Making a bootstrap see the offset charge of a Cooper-pair box with Josephson energy −2 cos φ − 0.5 cos 3φ

An island has H = 4(n − g)² + V in units of e²/2C, with V = −2 cos φ − 0.5 cos 3φ and offset charge g = 0.5. The phase has period 2π, and n = −i d/dφ counts Cooper pairs, with no cut-off. Bound the ground energy E₀.

Bounds, including those on the charging energy, ε and the shift, are rounded outwards (lower ones down, upper ones up). Gaps and percentages come from the printed numbers.

The charging energy is 4n² − 4n + 1. With u = exp(iφ), n − g has the same commutators as n, so squares alone can't prove more than the ground energy at g = 0. But charges are integers, which makes P = n(n − 1) nonnegative.

Subtracting
  2.1n(n − 1)
leaves the charging energy 1.9n² − 1.9n + 1, which is at least 0.525 for all real n. Its offset can only raise the energy, so E₀ ≥ 0.525 + min ε, where ε is the local energy of any exp F under 1.9n² + V. Take
  F = 0.72 cos φ + 0.02 cos 3φ
  ∂F = −0.72 sin φ − 0.06 sin 3φ
  ε = −0.4959 − 0.632 cos φ + 0.4104 cos 2φ − 0.158 cos 3φ + 0.08208 cos 4φ + 0.00342 cos 6φ
A sum of squares proves ε ≥ −0.92, so E₀ ≥ −0.395. On the charge states −1, 0, 1, 2,
  H = [9, −1, 0, −0.25; −1, 1, −1, 0; 0, −1, 1, −1; −0.25, 0, −1, 9],
and the vector (0.11, 1, 1, 0.11) gives E₀ ≤ −0.1127.

Level L imposes ⟨O†O⟩ ≥ 0 on products of up to L of V's exponentials, or up to L − 1 and one charge, and ⟨O†PO⟩ ≥ 0 on products of up to L − 1. The duals are checked exactly. The gap is the distance to the best upper bound, relative to the shift E₀(g) − E₀(0) ≈ 0.343.

L | free moments | lower bound without P | with P | gap | seconds
1 | 9 | −0.63 | −0.43 | 0.91 | 0.02
2 | 26 | −0.46223 | −0.12003 | 0.0017 | 0.03
3 | 44 | −0.46202729 | −0.11944875 | 7.9×10⁻⁷ | 0.1

A trial state with |n| ≤ 30 gives E₀ ≤ −0.11944848. At g = 0, the last bound without P and a similar trial state put E₀(0) in [−0.46202729, −0.46202723], so the shift lies in [0.34257848, 0.34257881]. At level 2 the heaviest term with P is about 2.6 O†PO, with O ≈ 1 − 0.1u − 0.1u⁻¹, rounded to tenths and without any smaller terms.

kept at level 2 (selected cases) | lower bound | part of the full gain
no P | −0.4623 | 0%
only ⟨P⟩ ≥ 0 | −0.2803 | 53.2%
everything | −0.1201 | 100%

The last optimum without P has ⟨n⟩ = g and ⟨n(n − 1)⟩ = −0.15, which no integer charge allows.

As the offset varies:

g | E₀, from level 2 and a trial state
0.1 | [−0.4395, −0.4364]
0.2 | [−0.3686, −0.3641]
0.3 | [−0.2664, −0.2613]
0.4 | [−0.1658, −0.1625]